An expectation value from energy bounds for a three-term power-law potential in three dimensions

(a) A particle in three dimensions has H = −∇² + V with V = r⁴ − r/2 + 4/r² (ħ²/2m = 1). E₀ is its lowest energy with angular momentum ℓ = 1. Enclose ⟨r⟩₀, the average in the eigenstate of energy E₀.
(b) As in (a), with V = 2r⁴ − r/2 + 4/r².
(c) As in (a), with V = 4r⁴ − r/2 + 4/r².

Bounds are rounded outwards (lower ones down, upper ones up). Gaps and percentages come from the rounded numbers as printed.

(a) Writing ψ = rYf(r), with Y a spherical harmonic, makes f a radial function in 5 dimensions, with ∇²f = f″ + 4f′/r and weight r⁴.

If H + λO ≥ e, then E₀ + λ⟨O⟩₀ ≥ e. With an upper bound on E₀, each sign of λ bounds ⟨O⟩₀ from one side. Here O = r. The state f = r e^(−a²r²/2) has ⟨rⁿ⁺²⟩/⟨rⁿ⟩ = (n + 7)/(2a²) and ⟨r⟩ = 16/(5√π·a), and kinetic energy 19a²/10. So ⟨H⟩ = 19a²/10 + 63/(4a⁴) − 8/(5√π·a) + 8a²/5, which has a minimum near a = 1.43, and a = 7/5 gives E₀ ≤ 931/250 + 5625/1372 − 8/(7√π) + 392/125 < 10.32. That decimal is used below.

For real W(r), integrating ‖f′ + Wf‖² by parts gives H = A†A + U, with A = d/dr + W and U = V + div W − W², where div W = W′ + 4W/r (it is enough to treat f that vanish near r = 0). As A†A ≥ 0, H ≥ inf U, and a number lies under U if the difference can be written with no negative term.

With λ = 3, V becomes r⁴ + 5r/2 + 4/r². For W = 13r/4 − 35/16,
  div W = 65/4 − 35/(4r) and W² = 169r²/16 − 455r/32 + 1225/256
  U = r⁴ − 169r²/16 + 535r/32 + 2935/256 − 35/(4r) + 4/r²
  r²(U − 881/64) = r⁶ − 169r⁴/16 + 535r³/32 − 589r²/256 − 35r/4 + 4 = (r − 3/2)²[(r − 3/4)²(r² + 9r/2 + 23/20) + (49/40)(r − 13/14)²] + (43/256)(r − 1)² ≥ 0
so H + 3O ≥ 881/64 > 13.765. Hence ⟨O⟩₀ ≥ (881/64 − 10.32)/3 = 5513/4800 > 1.148.

With λ = −3, V becomes r⁴ − 7r/2 + 4/r². For W = 49r/16 − 21/8,
  div W = 245/16 − 21/(2r) and W² = 2401r²/256 − 1029r/64 + 441/64
  U = r⁴ − 2401r²/256 + 805r/64 + 539/64 − 21/(2r) + 4/r²
  r²(U − 12227/2048) = r⁶ − 2401r⁴/256 + 805r³/64 + 5021r²/2048 − 21r/2 + 4 = (r − 3/4)²[r(r − 3/2)²(r + 9/2) + (911/256)(r − 5083/3644)² + 69917/466432] + 1369/65536 ≥ 0
so H − 3O ≥ 12227/2048 > 5.970. Hence ⟨O⟩₀ ≤ (12227/2048 − 10.32)/(−3) < 1.450.

So 1.148 ≤ ⟨r⟩₀ ≤ 1.450, a gap of 95% of the observable's standard deviation (0.319). Numerically (uncertified) ⟨r⟩₀ ≈ 1.2786. On the same scale the lower bound misses it by 41%, and the upper by 54%.

(b) The state f = r e^(−a²r²/2) has ⟨rⁿ⁺²⟩/⟨rⁿ⟩ = (n + 7)/(2a²) and ⟨r⟩ = 16/(5√π·a), and kinetic energy 19a²/10. So ⟨H⟩ = 19a²/10 + 63/(2a⁴) − 8/(5√π·a) + 8a²/5, which has a minimum near a = 1.61, and a = 5/3 gives E₀ ≤ 95/18 + 5103/1250 − 24/(25√π) + 40/9 < 13.27. That decimal is used below.

With λ = 4, V becomes 2r⁴ + 7r/2 + 4/r². For W = 4r − 19/8,
  div W = 20 − 19/(2r) and W² = 16r² − 19r + 361/64
  U = 2r⁴ − 16r² + 45r/2 + 919/64 − 19/(2r) + 4/r²
  r²(U − 432/25) = 2r⁶ − 16r⁴ + 45r³/2 − 4673r²/1600 − 19r/2 + 4 = (r − 5/4)²[(r − 3/4)²(2r² + 8r + 17/4) + 17159/241600] + (136161/483200)(r − 545/738)² ≥ 0
so H + 4O ≥ 432/25 = 17.28. Hence ⟨O⟩₀ ≥ (432/25 − 13.27)/4 = 401/400 > 1.002.

With λ = −4, V becomes 2r⁴ − 9r/2 + 4/r². For W = 39r/10 − 44/15,
  div W = 39/2 − 176/(15r) and W² = 1521r²/100 − 572r/25 + 1936/225
  U = 2r⁴ − 1521r²/100 + 919r/50 + 4903/450 − 176/(15r) + 4/r²
  r²(U − 203/25) = 2r⁶ − 1521r⁴/100 + 919r³/50 + 1249r²/450 − 176r/15 + 4 = (r − 4/3)²[(r − 2/3)²(2r² + 1269r/160 + 81/16) + 11r³/160 + 289r²/3600] + 43r³/5400 + 7r²/2700 ≥ 0
so H − 4O ≥ 203/25 = 8.12. Hence ⟨O⟩₀ ≤ (203/25 − 13.27)/(−4) = 103/80 < 1.288.

So 1.002 ≤ ⟨r⟩₀ ≤ 1.288, a gap of 101% of the observable's standard deviation (0.284). Numerically (uncertified) ⟨r⟩₀ ≈ 1.1364. On the same scale the lower bound misses it by 47%, and the upper by 53%.

(c) The state f = r e^(−a²r²/2) has ⟨rⁿ⁺²⟩/⟨rⁿ⟩ = (n + 7)/(2a²) and ⟨r⟩ = 16/(5√π·a), and kinetic energy 19a²/10. So ⟨H⟩ = 19a²/10 + 63/a⁴ − 8/(5√π·a) + 8a²/5, which has a minimum near a = 1.81, and a = 9/5 gives E₀ ≤ 1539/250 + 4375/729 − 8/(9√π) + 648/125 < 16.84. That decimal is used below.

With λ = 6, V becomes 4r⁴ + 11r/2 + 4/r². For W = 61r/12 − 8/3,
  div W = 305/12 − 32/(3r) and W² = 3721r²/144 − 244r/9 + 64/9
  U = 4r⁴ − 3721r²/144 + 587r/18 + 659/36 − 32/(3r) + 4/r²
  r²(U − 67/3) = 4r⁶ − 3721r⁴/144 + 587r³/18 − 145r²/36 − 32r/3 + 4 = (r − 2/3)²[r(r − 7/6)²(4r + 44/3) + (397/48)(r − 3686/3573)² + 34859/257256] + (25/1944)(r − 22/15)² ≥ 0
so H + 6O ≥ 67/3 > 22.333. Hence ⟨O⟩₀ ≥ (67/3 − 16.84)/6 = 206/225 > 0.915.

With λ = −6, V becomes 4r⁴ − 13r/2 + 4/r². For W = 5r − 67/20,
  div W = 25 − 67/(5r) and W² = 25r² − 67r/2 + 4489/400
  U = 4r⁴ − 25r² + 27r + 5511/400 − 67/(5r) + 4/r²
  r²(U − 7999/800) = 4r⁶ − 25r⁴ + 27r³ + 3023r²/800 − 67r/5 + 4 = (r − 5/4)²[(r − 1/2)²(4r² + 14r + 11/4) + 4(r − 5/8)² + 9/400] + (207/320)(r − 5/6)² ≥ 0
so H − 6O ≥ 7999/800 > 9.998. Hence ⟨O⟩₀ ≤ (7999/800 − 16.84)/(−6) = 5473/4800 < 1.141.

So 0.915 ≤ ⟨r⟩₀ ≤ 1.141, a gap of 89% of the observable's standard deviation (0.253). Numerically (uncertified) ⟨r⟩₀ ≈ 1.0107. On the same scale the lower bound misses it by 38%, and the upper by 52%.